10 + 5 unequal charges on the sphere S³ with the Coulomb repulsion 1/r

15 classical particles lie on the unit sphere in ℝ⁴: 10 of kind A with charge q = 1 and 5 of kind B with charge q = 4. A pair at chord distance r has the energy qq′ times 1/r. Enclose the lowest total energy E₀.

Bounds are rounded outwards (lower ones down, upper ones up). Unless stated otherwise, gaps come from the printed bounds.

With t = x·y = 1 − r²/2, two unit charges have f(t) = 1/(2 − 2t)^(1/2). The zonal polynomials of S³ are P₁ = t, P₂ = (4t² − 1)/3, P₃ = 2t³ − t, P₄ = (16t⁴ − 12t² + 1)/5, … By the addition theorem, Σ_ij z_i z_j P_k(t_ij) ≥ 0 for any weights z.

First take z = q. Then any h = Σ c_k P_k ≤ f with c₁, c₂, … ≥ 0 gives E₀ ≥ [900c₀ − 90h(1)]/2, as Σq = 30 and Σq² = 90. That is the Delsarte–Yudin problem for M = 10 equal particles. If their low multipoles vanished, a particle's partners would have Σ t^j = M⟨t^j⟩ − 1, with the uniform average ⟨t^j⟩, that is −1, 1.5, −1, 0.25, … The best h of degree m touches f at the nodes t of their Gauss or Radau rule, with weights w, and proves 45 Σ w f. The table uses the unrounded t and w.
m | t (w) | f(t) | lower bound
1 | −1/9 (9) | 0.6708 | 271.6
2 | −1 (1.47), 1/16 (7.53) | 0.5000, 0.7303 | 280.52
3 | −0.736 (2.55), 0.136 (6.45) | 0.5367, 0.7607 | 282.37

A single h touches f at the same t for all pairs, whatever their charges. Instead give pairs of the kinds a and b their own h_ab = c_ab + Σ G_k[a, b] P_k ≤ f. If the matrices G_k are positive semidefinite, each multipole term T_k = ½ Σ_ij q_i q_j G_k[a_i, a_j] P_k(t_ij) is nonnegative, and E is a constant plus Σ_pairs qq′(f − h_ab) + Σ T_k. A certificate of degree 4, checked in interval arithmetic, is
h_AA = 0.80129 + 0.5213 P₁ + 0.3488 P₂ + 0.1965 P₃ + 0.0677 P₄
h_AB = 0.77742 + 0.4377 P₁ + 0.2205 P₂ + 0.0702 P₃ + 0.0014 P₄
h_BB = 0.75309 + 0.3676 P₁ + 0.1395 P₂ + 0.0251 P₃ + 0.0001 P₄
The G_k pass an exact positivity test, with determinants 4.9×10⁻⁵, 3.7×10⁻⁵, 4.1×10⁻⁶, 4.8×10⁻⁶. The constant is qq′c_ab for each pair, less ½q² Σ_k G_k[a, a] for each particle:
E₀ ≥ 45 × 0.80129 + 200 × 0.77742 + 160 × 0.75309 − 5 × 1.1343 − 40 × 0.5323 = 285.07295.

Semidefinite programs give the best certificates. The middle columns are the dual optimum's nearest shell with at least 0.05 partners, as t (partners), and are uncertified.
degree | A around A | A around B | B around B | lower bound | seconds
1 | 0.032 (9) | −0.075 (10) | −0.195 (4) | 272.2 | 0.09
2 | 0.292 (8.2) | 0.118 (7.61) | −0.093 (3.78) | 281.62 | 0.1
4 | 0.539 (4.21) | 0.232 (6.7) | −0.096 (3.56) | 285.093 | 0.2
5 | 0.538 (3.72) | 0.253 (6.64) | −0.077 (3.25) | 285.328 | 0.3
9 | 0.538 (3.72) | 0.253 (6.64) | −0.077 (3.25) | 285.328 | 0.5
16 | 0.538 (3.72) | 0.253 (6.64) | −0.077 (3.25) | 285.328 | 0.6

The best of 800 numerical descents has its nearest pairs in these ranges (up to four in a row).
pairs | t (partners) | energy of all such pairs
A around A | 0.67 to 0.6 (2.2), 0.53 (0.4), 0.4 (0.8), 0.21 (0.8) | 35.7299
A around B | 0.3 to 0.2 (5.6), 0.14 (0.8), −0.25 (0.8), −0.55 to −0.61 (1.6) | 144.9971
B around B | −0.03 to −0.09 (3.2), −0.84 (0.8) | 104.8503
So 285.328 ≤ E₀ ≤ 285.578. Relative to the correlation energy (the 58.20 saved over random positions), the gap is 5.5% with a single h of degree 3, and with matrices 23% at degree 1, 6.8% at 2, 0.83% at 4, 0.43% at 5, 0.43% at 9 and 0.43% at 16.

From unrounded values, the last gap comes from f − h on AB pairs (32%), f − h on AA pairs (31%), T₅ (16%), T₄ (12%) and other terms, each no larger (9% in all). In the degree-16 certificate, the top eigenvectors of G₁, G₂, …, times the charges, weight a B 3.3, 2.42, 1.28, −0.04, −1.25 times as much as an A, against the charge ratio 4.